Critical couplings of the well e^(−r) + 12r²e^(−2r), from Birman–Schwinger traces

In the continuum in three dimensions, H = −∇² − g v(r) (ħ = 1, mass ½), with v(r) = e^(−r) + 12r²e^(−2r). Bound states with ℓ = 0 appear at couplings g₁ < g₂ < …. Bound the first two from the sums Tₙ = Σⱼ gⱼ⁻ⁿ, then repeat for v multiplied by e^(−r) and for v multiplied by r.

Bounds are rounded outwards (lower ones down, upper ones up). Percentages come from the printed numbers.

At zero energy the reduced radial function obeys f″ = −g v f. Starting from f(∞) = 1, it is regular when the Jost function D(g) = f(0) vanishes. In f = Σ(−g)ⁿfₙ, with f₀ = 1, each fₙ₊₁ is v fₙ integrated twice from infinity. With D = Σ(−g)ⁿdₙ:

v f₀ = e^(−r) + 12r²e^(−2r)
f₁ = e^(−r) + (9/2 + 6r + 3r²)e^(−2r)
d₁ = 1 + 9/2 = 11/2 = 5.5
v f₁ = e^(−2r) + (9/2 + 6r + 15r²)e^(−3r) + (54r² + 72r³ + 36r⁴)e^(−4r)
f₂ = e^(−2r)/4 + (37/18 + 26r/9 + 5r²/3)e^(−3r) + (513/128 + 189r/16 + 243r²/16 + 9r³ + 9r⁴/4)e^(−4r)
d₂ = 1/4 + 37/18 + 513/128 = 7273/1152 ≈ 6.313368
v f₂ = e^(−3r)/4 + (37/18 + 26r/9 + 14r²/3)e^(−4r) + (513/128 + 189r/16 + 1913r²/48 + 131r³/3 + 89r⁴/4)e^(−5r) + (1539r²/32 + 567r³/4 + 729r⁴/4 + 108r⁵ + 27r⁶)e^(−6r)
f₃ = e^(−3r)/36 + (21/64 + 17r/36 + 7r²/24)e^(−4r) + (495261/400000 + 553343r/150000 + 149153r²/30000 + 1189r³/375 + 89r⁴/100)e^(−5r) + (10283/6912 + 3983r/576 + 1883r²/128 + 833r³/48 + 191r⁴/16 + 9r⁵/2 + 3r⁶/4)e^(−6r)
d₃ = 1/36 + 21/64 + 495261/400000 + 10283/6912 = 66565969/21600000 ≈ 3.081758
d₄ ≈ 0.8310984, d₅ ≈ 0.1421545

Decimals are shown rounded, and later steps use unrounded values. D is the determinant Π(1 − g/gⱼ) of a positive kernel, so T₁ = d₁, T₂ = d₁T₁ − 2d₂, and so on by Newton's identities:

T₂ = 121/4 − 7273/576 = 10151/576 ≈ 17.62326
T₃ = 111661/1152 − 80003/2304 + 66565969/7200000 = 128609461/1800000 ≈ 71.44970
T₄ ≈ 392.9734 − 111.2622 + 16.94967 − 3.324393 ≈ 295.3365
T₅ ≈ 1223.713

Positivity means Tₙ^(−1/n) < g₁ < Tₙ₋₁/Tₙ. By Bonferroni's inequalities, the first zero of D cut off at order n is a lower bound for odd n and an upper one for even n. A validated node count gives 0.24125131 < g₁ < 0.24125132, and brackets give each printed bound's relative error, from the middle of that interval.

n | Tₙ^(−1/n) | Tₙ₋₁/Tₙ | zero at order n
1 | 0.181 (25%) | none | 0.181 (25%)
2 | 0.2382 (1.3%) | 0.313 (30%) | 0.259 (7.4%)
3 | 0.24099 (0.11%) | 0.2467 (2.3%) | 0.24034 (0.38%)
4 | 0.241224 (0.011%) | 0.24193 (0.28%) | 0.241290 (0.016%)
5 | 0.2412482 (0.0013%) | 0.241345 (0.039%) | 0.2412502 (0.00046%)

Four traces also define a 2×2 Ritz problem, (T₁ − gT₂)(T₃ − gT₄) = (T₂ − gT₃)², or g² − 3.661515g + 0.8261455 = 0. Its roots G₁ ≈ 0.241567 and G₂ ≈ 3.4199 give g₁ ≤ 0.24157, 2.1 times closer than T₃/T₄, and g₂ ≤ 3.42. Taking G₂⁻⁴ ≈ 0.00731 out of T₄ raises that trace's bound from 0.2412241 to g₁ ≥ 0.2412256, which removes 5.5% of its error. Taking G₁⁻² ≈ 17.137 out of T₂ gives g₂ ≥ 1.43, which is 14% below the node count's g₂ ≈ 1.6654.

For v multiplied by e^(−r):
v f₀ = e^(−2r) + 12r²e^(−3r)
f₁ = e^(−2r)/4 + (8/9 + 16r/9 + 4r²/3)e^(−3r)
d₁ = 1/4 + 8/9 = 41/36 ≈ 1.138889
v f₁ = e^(−4r)/4 + (8/9 + 16r/9 + 13r²/3)e^(−5r) + (32r²/3 + 64r³/3 + 16r⁴)e^(−6r)
f₂ = e^(−4r)/64 + (66/625 + 236r/1125 + 13r²/75)e^(−5r) + (38/243 + 56r/81 + 4r²/3 + 32r³/27 + 4r⁴/9)e^(−6r)
d₂ = 1/64 + 66/625 + 38/243 = 2698307/9720000 ≈ 0.2776036
d₃ ≈ 0.02900108, d₄ ≈ 0.001680083
T₂ = 1681/1296 − 2698307/4860000 = 3605443/4860000 ≈ 0.7418607
T₃ ≈ 0.8448969 − 0.3161597 + 0.08700325 ≈ 0.6157405
T₄ ≈ 0.7012600 − 0.2059432 + 0.03302901 − 0.006720331 ≈ 0.5216255
Then g² − 17.51668g + 19.25494 = 0, so 1.17669 ≤ g₁ ≤ 1.1786 and, from T₂, 6.76 ≤ g₂ ≤ 16.34.

For v multiplied by r:
v f₀ = r e^(−r) + 12r³e^(−2r)
f₁ = (2 + r)e^(−r) + (9 + 27r/2 + 9r² + 3r³)e^(−2r)
d₁ = 2 + 9 = 11
v f₁ = (2r + r²)e^(−2r) + (9r + 27r²/2 + 33r³ + 15r⁴)e^(−3r) + (108r³ + 162r⁴ + 108r⁵ + 36r⁶)e^(−4r)
f₂ = (7/8 + r + r²/4)e^(−2r) + (599/81 + 439r/27 + 31r²/2 + 73r³/9 + 5r⁴/3)e^(−3r) + (15147/1024 + 1539r/32 + 9477r²/128 + 1107r³/16 + 1269r⁴/32 + 27r⁵/2 + 9r⁶/4)e^(−4r)
d₂ = 7/8 + 599/81 + 15147/1024 = 1912859/82944 ≈ 23.06205
d₃ ≈ 20.08164, d₄ ≈ 9.550763
T₂ = 121 − 1912859/41472 = 3105253/41472 ≈ 74.87589
T₃ = 34157783/41472 − 21041449/82944 + 650645235731/10800000000 ≈ 630.1972
T₄ ≈ 6932.169 − 1726.792 + 220.8981 − 38.20305 ≈ 5388.072
Then g² − 1.921400g + 0.2108333 = 0, so 0.1167195 ≤ g₁ ≤ 0.11684 and, from T₂, 0.786 ≤ g₂ ≤ 1.805.

In these two cases node counts give g₁ ≈ 1.17683 and 0.1167273, and g₂ ≈ 7.8869 and 0.90381, so g₂/g₁ goes from 6.90 to 6.70 and 7.74. Bargmann's 1/T₁ now falls short of g₁ by 25% and 22%, and T₂^(−1/2) by 1.3% and 1.0%.